A quantum dot of 17 unit cubes in three layers

Layer 1:
· A · ·
B C D ·
E F G ·
· H I ·

Layer 2:
· J · ·
· K L M
N O P ·
· · · ·

Layer 3:
· · · ·
· · · Q
· · · ·
· · · ·

Layers are stacked along z, with x to the right and y up the page. Bound the lowest eigenvalue λ of the continuum −∇² in the union of A to Q, with ψ = 0 on its surface. Which shared faces matter most to the lower bound?

Bounds are rounded outwards (lower ones down, upper ones up). Gaps and losses come from the printed bounds.

Enlarging the dot lowers λ, so the enclosing 4×4×3 box gives λ ≥ π²(1/16 + 1/16 + 1/9) ≥ 2.330. The ball of the same volume 17, with a radius just under 1.5951, lies lower too (Faber–Krahn), so λ ≥ π²/1.5951² ≥ 3.879. Along a wall-to-wall chord of length ℓ, the kinetic energy is at least π²/ℓ² per unit probability. Summed over the axis-parallel chords through a point, 1/ℓ² is 1/16 + 1/9 + 1/4 = 61/144 in C and F; 1/9 + 1/9 + 1/4 = 17/36 in D, G, K and O; 1/9 + 1/4 + 1/4 = 11/18 in E, L and P; 1/16 + 1/4 + 1 = 21/16 in A and H; 1/9 + 1/4 + 1 = 49/36 in B, I, J, M and N; 1/4 + 1 + 1 = 9/4 in Q. So λ ≥ 61π²/144 ≥ 4.180.

A plane section, which costs at least its own lowest level (certified separately), can replace two of the chords. Each cube then pays for its section and for the chord normal to it.

normal | sections and their lower bounds | a cheapest cube | λ ≥
x | ACFHJKO 3.49; DGILP 4.69; BEN 9.58; MQ 12.33 | C: 3.49 + π²/9 | 4.58
y | EFGNOP 3.56; BCDKLMQ 4.47; AJ, HI 12.33 | F: 3.56 + π²/16 | 4.17
z | ABCDEFGHI 2.57; JKLMNOP 4.29; Q 19.73 | A: 2.57 + π²/4 | 5.03

The inscribed 2×2×2 box CDFGKLOP gives λ ≤ 3π²/4 ≤ 7.403. A better trial state mixes the normalized ground states of four boxes, each extended by zero: u₁ on CDFGKLOP (2×2×2, level 7.403), u₂ on ACFJKO (1×3×2, level 13.44), u₃ on CDFGHI (2×3×1, level 13.44) and u₄ on EFGNOP (3×1×2, level 13.44). Where they overlap, (∫uᵢuⱼ, ∫∇uᵢ·∇uⱼ) is (0.486, 2.94) for u₁u₂, u₁u₃ and u₁u₄; (0.219, 1.11) for u₂u₃; (0.256, 1.20) for u₂u₄; (0.348, 1.63) for u₃u₄. These are rounded to the safe side, and ψ = 10u₁ + u₂ + u₃ + u₄ has ∫ψ² ≥ 133.806 and ∫|∇ψ|² ≤ 964.9, so λ ≤ 7.212.

Hersch's method gives each shared face its own number p, and adds p∫ψ² over that face to the energy on one side and −p∫ψ² on the other, which changes nothing in total. Each cube then separates into intervals with these Robin coefficients at their ends (∞ at walls), and λ is at least the lowest cube's level. The table gives each interval's two coefficients and its ground state, with rounded constants and coordinates measured within the cube, and adds up the exact levels, each rounded down.

cube | x ends: ground state | y | z | level ≥
A | (∞, ∞): sin(πx) | (−2.6, ∞): sinh(2.57(1−y)) | (∞, 0.3): sin(1.74z) | 9.86 − 6.61 + 3.03 = 6.28
B | (∞, −2.2): sinh(2.14x) | (−0.7, ∞): sin(0.921(1−y)) | (∞, ∞): sin(πz) | −4.58 + 0.84 + 9.86 = 6.12
C | (2.2, 0.5): sin(1.37x + 0.56) | (−0.1, 2.6): sin(1.08(1−y) + 0.39) | (∞, 0.3): sin(1.74z) | 1.86 + 1.17 + 3.03 = 6.06
D | (−0.5, ∞): sin(1.17(1−x)) | (0.1, ∞): sin(1.63(1−y)) | (∞, −0.2): sin(1.43z) | 1.35 + 2.66 + 2.05 = 6.06
E | (∞, −1.5): sinh(1.29x) | (∞, 0.7): sin(1.92y) | (∞, 1): sin(2.03z) | −1.66 + 3.68 + 4.11 = 6.13
F | (1.5, 0.2): cos(1.11x − 0.93) | (2.7, 0.1): sin(1.23y + 0.43) | (∞, 0.5): sin(1.84z) | 1.23 + 1.50 + 3.37 = 6.10
G | (−0.2, ∞): sin(1.43(1−x)) | (2.3, −0.1): sin(1.05y + 0.43) | (∞, 0.2): sin(1.69z) | 2.05 + 1.09 + 2.85 = 5.99
H | (∞, 0.5): sin(1.84x) | (∞, −2.7): sinh(2.67y) | (∞, ∞): sin(πz) | 3.37 − 7.16 + 9.86 = 6.07
I | (−0.5, ∞): sin(1.17(1−x)) | (∞, −2.3): sinh(2.25y) | (∞, ∞): sin(πz) | 1.35 − 5.06 + 9.86 = 6.15
J | (∞, ∞): sin(πx) | (−2.4, ∞): sinh(2.36(1−y)) | (−0.3, ∞): sin(1.35(1−z)) | 9.86 − 5.56 + 1.82 = 6.12
K | (∞, 0.6): sin(1.88x) | (−0.4, 2.4): sin(0.783(1−y) + 0.32) | (−0.3, ∞): sin(1.35(1−z)) | 3.53 + 0.61 + 1.82 = 5.96
L | (−0.6, 3.2): sin(0.600(1−x) + 0.19) | (0.2, ∞): sin(1.69(1−y)) | (0.2, ∞): sin(1.69(1−z)) | 0.36 + 2.85 + 2.85 = 6.06
M | (−3.2, ∞): sinh(3.19(1−x)) | (∞, ∞): sin(πy) | (∞, 3.7): sin(2.54z) | −10.18 + 9.86 + 6.45 = 6.13
N | (∞, −2): sinh(1.92x) | (∞, ∞): sin(πy) | (−1, ∞): (1−z) | −3.67 + 9.86 = 6.19
O | (2, 0.2): sin(1.20x + 0.54) | (∞, 0.4): sin(1.79y) | (−0.5, ∞): sin(1.17(1−z)) | 1.43 + 3.20 + 1.35 = 5.98
P | (−0.2, ∞): sin(1.43(1−x)) | (∞, −0.2): sin(1.43y) | (−0.2, ∞): sin(1.43(1−z)) | 2.05 + 2.05 + 2.05 = 6.15
Q | (∞, ∞): sin(πx) | (∞, ∞): sin(πy) | (−3.7, ∞): sinh(3.70(1−z)) | 9.86 + 9.86 − 13.66 = 6.06

Hence λ ≥ 5.96, set by K, which beats the planes' 5.03. Subdividing tightens this. Each row below uses the optimal p on its grid for the lower bound, and Rayleigh–Ritz with piecewise triquadratic functions for the upper one. Graded parts grow as 1:3:5 from both ends.

parts per side | numbers p | functions | lower | upper | gap/upper | time
1 | 25 | 53 | 6.06 | 6.62 | 8.5% | 10 ms
2 equal | 304 | 715 | 6.19 | 6.51 | 4.9% | 60 ms
4 equal | 2848 | 7127 | 6.32 | 6.48 | 2.5% | 1.2 s
4 graded | 2848 | 7127 | 6.360 | 6.461 | 1.6% | 1.1 s
6 graded | 10080 | 25763 | 6.402 | 6.454 | 0.81% | 11 s

The undivided cubes give 6.064 with optimal p. Here one face at a time is held at p = 0, a plain Neumann cut, and the others are re-optimized.

face | size of its best p | λ ≥ | loss
F–H | 2.70 | 5.780 | 0.284
B–C | 2.20 | 5.824 | 0.240
A–C | 2.63 | 5.837 | 0.227
E–F | 1.53 | 5.889 | 0.175
N–O | 2.04 | 5.913 | 0.151
J–K | 2.43 | 5.923 | 0.141
G–I | 2.32 | 5.944 | 0.120
L–M | 3.21 | 5.948 | 0.116
K–L | 0.61 | 5.994 | 0.070
F–O | 0.42 | 6.003 | 0.061
C–D | 0.47 | 6.024 | 0.040
C–K | 0.32 | 6.032 | 0.032
K–O | 0.34 | 6.038 | 0.026
E–N | 0.99 | 6.042 | 0.022

No other face costs more than the last row. The largest p, 3.70 at M–Q, isn't the most needed: its two cubes hold <0.1% of the best trial state, and those of F–H hold 18%.